TM gap above band 5 of a square photonic crystal of round rods, with plane group p4

Light in the plane of an infinite crystal obeys −∇²E = (2πν)² εE, for the field perpendicular to the plane, where ν is 1 over the vacuum wavelength. The cell is spanned by perpendicular vectors of length 1. With centres in fractional coordinates, ε = 12 in discs of radius 0.08 centred at (0.05, 3/4), (1/4, 0.05), (3/4, 0.95) and (0.95, 1/4); and ε = 2 elsewhere. Bound max ν₅(k) and min ν₆(k) over the Brillouin zone.

Bounds, including that on |k|, are rounded outwards (lower ones down, upper ones up). So are the percentages that bound gap/midgap, which come from the printed bounds on ν.

Wave vectors are listed in the reciprocal basis, so exp(2πi G·r) is periodic for integers G = (h, j), and |G|² = h² + j². The discs fill f = 4×π×0.08² ≈ 0.08042 of the cell. So ε has mean 2.804 and Fourier coefficients 10 × f F S, where F = 2J₁(x)/x at x = 2π|G| × radius, and S is the mean of exp(−2πi G·r) over the centres. These are the first few, with each entry calculated from unrounded values:

G | G² | x | F | S | coefficient
(1, 0) | 1 | 0.50 | 0.969 | 0.476 | 0.370
(1, 1) | 2 | 0.71 | 0.938 | 0 | 0
(2, 0) | 4 | 1.01 | 0.879 | −0.095 | −0.067
(2, 1) | 5 | 1.12 | 0.850 | −0.182 | −0.124
(1, 2) | 5 | 1.12 | 0.850 | −0.769 | −0.526
(2, 2) | 8 | 1.42 | 0.768 | −0.809 | −0.500
(3, 0) | 9 | 1.51 | 0.741 | 0.294 | 0.175

Write [g] for a function's matrix in the kept plane waves. Ritz's method, with [ε], gives upper bounds. By Cauchy–Schwarz, multiplication by a positive g is at least the operator that is [1/g]⁻¹ on those waves and 0 on the rest. Apply that to g = c − ε, with a constant c > 12. The omitted waves then decouple and see ε = c. So replacing [ε] by c − [1/g]⁻¹ gives lower bounds, so long as each omitted wave has |k + G|² ≥ cν².

Symmetry and time reversal leave 1/4 of the zone, a triangle with corners Γ = (0, 0), M = (1/2, 1/2) and M′ = (1/2, −1/2). There |k| ≤ 0.7072, so c = (least omitted |G| − 0.7072)²/0.91², rounded down, serves up to ν = 0.91. Where a coarse search puts the edges:

waves | next G² | c | ν₅ at M | ν₆ at X = (1/2, 0) | time
13 | 5 | 2.82 | ≤ 0.777, no lower bound | ≤ 0.768, no lower bound | 4 ms
45 | 16 | 13 | [0.576, 0.689] | [0.666, 0.764] | 10 ms
137 | 45 | 43.4 | [0.6662, 0.6734] | [0.7561, 0.7598] | 44 ms
349 | 113 | 118 | [0.6711, 0.6728] | [0.75843, 0.75904] | 0.3 s

With 349 waves, the symmetry points and corners have:

k | vacuum ν² | ν₅ | ν₆
Γ | 0, 1 (×4), 2 (×4) | [0.610, 0.611] | [0.841, 0.843]
X = (1/2, 0) | 1/4 (×2), 5/4 (×4) | [0.655, 0.657] | [0.758, 0.760]
M | 1/2 (×4), 5/2 (×8) | [0.671, 0.673] | [0.849, 0.851]

The quadratic form is convex in k. So on a triangle, the top Ritz value in the centre's five lowest states is greatest at a corner, and bounds ν₅ from above. Five triangles give ν₅ ≤ 0.7026:

corners | its ν there
Γ, (1/4, 1/4), (1/2, 0) | 0.6530, 0.6627, 0.7026
Γ, (1/2, 0), (1/4, −1/4) | 0.6627, 0.6898, 0.6696
(1/4, −1/4), (1/2, −1/4), M′ | 0.6620, 0.6626, 0.6879
(1/4, −1/4), (1/2, 0), (1/2, −1/4) | 0.6557, 0.6830, 0.6649
(1/4, 1/4), M, (1/2, 0) | 0.6659, 0.6975, 0.6976

For ν₆, take the lower-bound form, replace it by its tangent in k at the centre, and add a large penalty, of rank five, on its own five lowest states there. The least eigenvalue is then at most ν₆², and concave in k, so it's least at a corner. Five triangles give ν₆ ≥ 0.7113:

corners | its ν there
Γ, (1/4, 1/4), (1/2, 0) | 0.7906, 0.7538, 0.7337
Γ, (1/2, 0), (1/4, −1/4) | 0.7770, 0.7113, 0.7657
(1/4, −1/4), (1/2, −1/4), M′ | 0.7673, 0.8050, 0.8374
(1/4, −1/4), (1/2, 0), (1/2, −1/4) | 0.7742, 0.7218, 0.8065
(1/4, 1/4), M, (1/2, 0) | 0.7723, 0.8239, 0.7131

Now bisect the worst cell repeatedly, each half keeping its parent's bound if that is better.

triangles | max ν₅ ≤ | min ν₆ ≥ | gap/midgap ≥ | time
1 + 1 | 0.8163 | 0.5514 | not proved | 0.1 s
5 + 5 | 0.7026 | 0.7113 | 1.2% | 0.6 s
20 + 20 | 0.6751 | 0.7505 | 10.5% | 2.4 s
80 + 80 | 0.6728 | 0.7584 | 11.9% | 9.3 s

So 0.6728 < ν < 0.7584 has no TM mode. Conversely ν₅ ≥ 0.6711 at M′ and ν₆ ≤ 0.75904 at X = (1/2, 0), which encloses both edges and limits the ratio to 12.3%. Before rounding, the cutoff's uncertainty in those two levels makes up nearly all of the enclosures' combined width. Those two Ritz states hold 77% and 13% of their electric energy where ε = 12.

TE modes fill this gap: band 5 runs from below 0.67 at Γ to above 0.909 at M.

With 145 waves and other sizes:

radius | max ν₅ | min ν₆
0.065 | [0.722, 0.740] | [0.771, 0.776]
0.075 | [0.680, 0.693] | [0.761, 0.766]
0.085 | [0.646, 0.657] | [0.746, 0.753]
0.095 | [0.629, 0.634] | [0.727, 0.735]

Raising ε anywhere lowers every frequency, so 0.693 < ν < 0.746 stays free of TM modes even if each radius errs independently by up to 0.005.